Temple and Schur bounds for Fe₄ as a sulfide-bridged chain

All 4 sites are Fe²⁺ (s = 2). H = Σ J Sᵢ·Sⱼ over 3 bonds (model values, cm⁻¹):
J = 150 on 2–3, 3–4
J = 130 on 1–2
Bound E(S), the lowest energy of total spin S, and find the ground state's spin.

Bounds are rounded outwards (lower ones down, upper ones up), and the squared elements w and the terms of Schur's sum are rounded up. Errors and differences come from the printed numbers.

With S(…) summing spins, H is H₀ = 150 S(2,4)·S₃ plus V = 130 S₁·S₂. If S(2,4) and S(2,3,4) have spins a and b, H₀ has Kambe's levels ε = −75 a(a+1) + 75 b(b+1) − 450. Also 130 S₁·S₂ ≥ −130×2×(2 + 1) = −780.

By Weyl, a sector's nth level is at least its nth ε − 780; ρ is this bound for n = 2. Its first Kambe state has ⟨H⟩ = η ≥ E, where each bond of V adds J × projection factors × the dot product of the groups it joins. V's squared elements w to other states follow from 6j symbols, and only nonzero ones are listed. Temple gives E ≥ η − Σw/(ρ − η) if η < ρ. The Schur complement gives E ≥ L if L < ρ and Σ w/(ε − 780 − L) ≤ η − L.

S = 0, 5 multiplets: (a, b) = (4, 2) at ε = −1500, (3, 2) at −900, (2, 2) at −450, (1, 2) at −150, …
  η = −1500 + 130×(5/6)×(−6) = −2150, and ρ = −1680.
  To (3, 2) at −900: w = 130²×9/7 < 21729
  Temple: E ≥ −2150 − 21729/470 ≥ −2196.3.
  Schur: L = −2192.5 works, as 21729/512.5 ≤ 42.4 ≤ 42.5.

S = 1, 12 multiplets: (a, b) = (4, 2) at ε = −1500, (3, 1) at −1200, (4, 3) at −1050, (3, 2) at −900, …
  η = −1500 + 130×(5/6)×(−5) = −6125/3, between −2041.667 and −2041.666, and ρ = −1980.
  To (3, 1) at −1200: w = 130²×81/70 < 19556
  To (4, 3) at −1050: w = 130²×5/9 < 9388.9
  To (3, 2) at −900: w = 130²×25/28 < 15090
  To (3, 3) at −450: w = 130²×1/105 < 160.96
  Temple: E ≥ −2041.667 − 44195.86/61.666 ≥ −2758.4, worse than Weyl's −2280.
  Schur: L = −2190.4 works, as 19556/210.4 + 9388.9/360.4 + 15090/510.4 + 160.96/960.4 ≤ 92.947 + 26.052 + 29.566 + 0.168 = 148.733 ≤ 148.733.

S = 2, 16 multiplets: (a, b) = (4, 2) at ε = −1500, (3, 1) at −1200, (4, 3) at −1050, (2, 0) at −900, …
  η = −1500 + 130×(5/6)×(−3) = −1825, and ρ = −1980.
  To (3, 1) at −1200: w = 130²×27/10 = 45630
  To (4, 3) at −1050: w = 130²×10/7 < 24143
  To (3, 2) at −900: w = 130²×9/28 < 5432.2
  To (3, 3) at −450: w = 130²×6/245 < 413.88
  Temple fails, as η ≥ ρ.
  Schur: L = −2161.3 works, as 45630/181.3 + 24143/331.3 + 5432.2/481.3 + 413.88/931.3 ≤ 251.683 + 72.874 + 11.287 + 0.445 = 336.289 ≤ 336.3.

S = 3, 17 multiplets: (a, b) = (4, 2) at ε = −1500, (3, 1) at −1200, (4, 3) at −1050, (3, 2) at −900, …
  η = −1500 + 0 = −1500, and ρ = −1980.
  To (3, 1) at −1200: w = 130²×108/35 < 52149
  To (4, 3) at −1050: w = 130²×15/7 < 36215
  To (3, 3) at −450: w = 130²×9/245 < 620.9
  Temple fails, as η ≥ ρ.
  Schur: L = −2094.3 works, as 52149/114.3 + 36215/264.3 + 620.9/864.3 ≤ 456.25 + 137.03 + 0.72 = 594 ≤ 594.3.

Diagonalization certifies −2175.916 ≤ E(0) ≤ −2175.915. Errors from that upper end, relative to η − E ≈ −2150 + 2175.915 = 25.915, with Schur and Ritz keeping the lowest Kambe states exactly:
  Weyl: ≥ −2280 (402%)
  Temple: ≥ −2196.3 (79%)
  1 state: ≥ −2192.5 (64%), ≤ −2150 (100%)
  2 states: ≥ −2176.72 (3.1%), ≤ −2174.5 (5.5%)
  3 states: ≥ −2175.949 (0.13%), ≤ −2175.853 (0.24%)
  4 states: ≥ −2175.918 (0.012%), ≤ −2175.912 (0.012%)
Second-order perturbation theory, −2150 − 21729/600 ≈ −2186.2, is too low by 40% of η − E.

For other spins Weyl gives E(4) ≥ −2280 from (4, 2), E(5) ≥ −1830 from (4, 3), E(6) ≥ −1230 from (4, 4), and no less for the rest. Schur improves that to E(4) ≥ −1874.3. That leaves S = 0 and 1 open. With every sector diagonalized, E(0) ≤ −2175.915 and any other spin has E ≥ −2110.76, so 0 is lowest, by at least 65.155 cm⁻¹.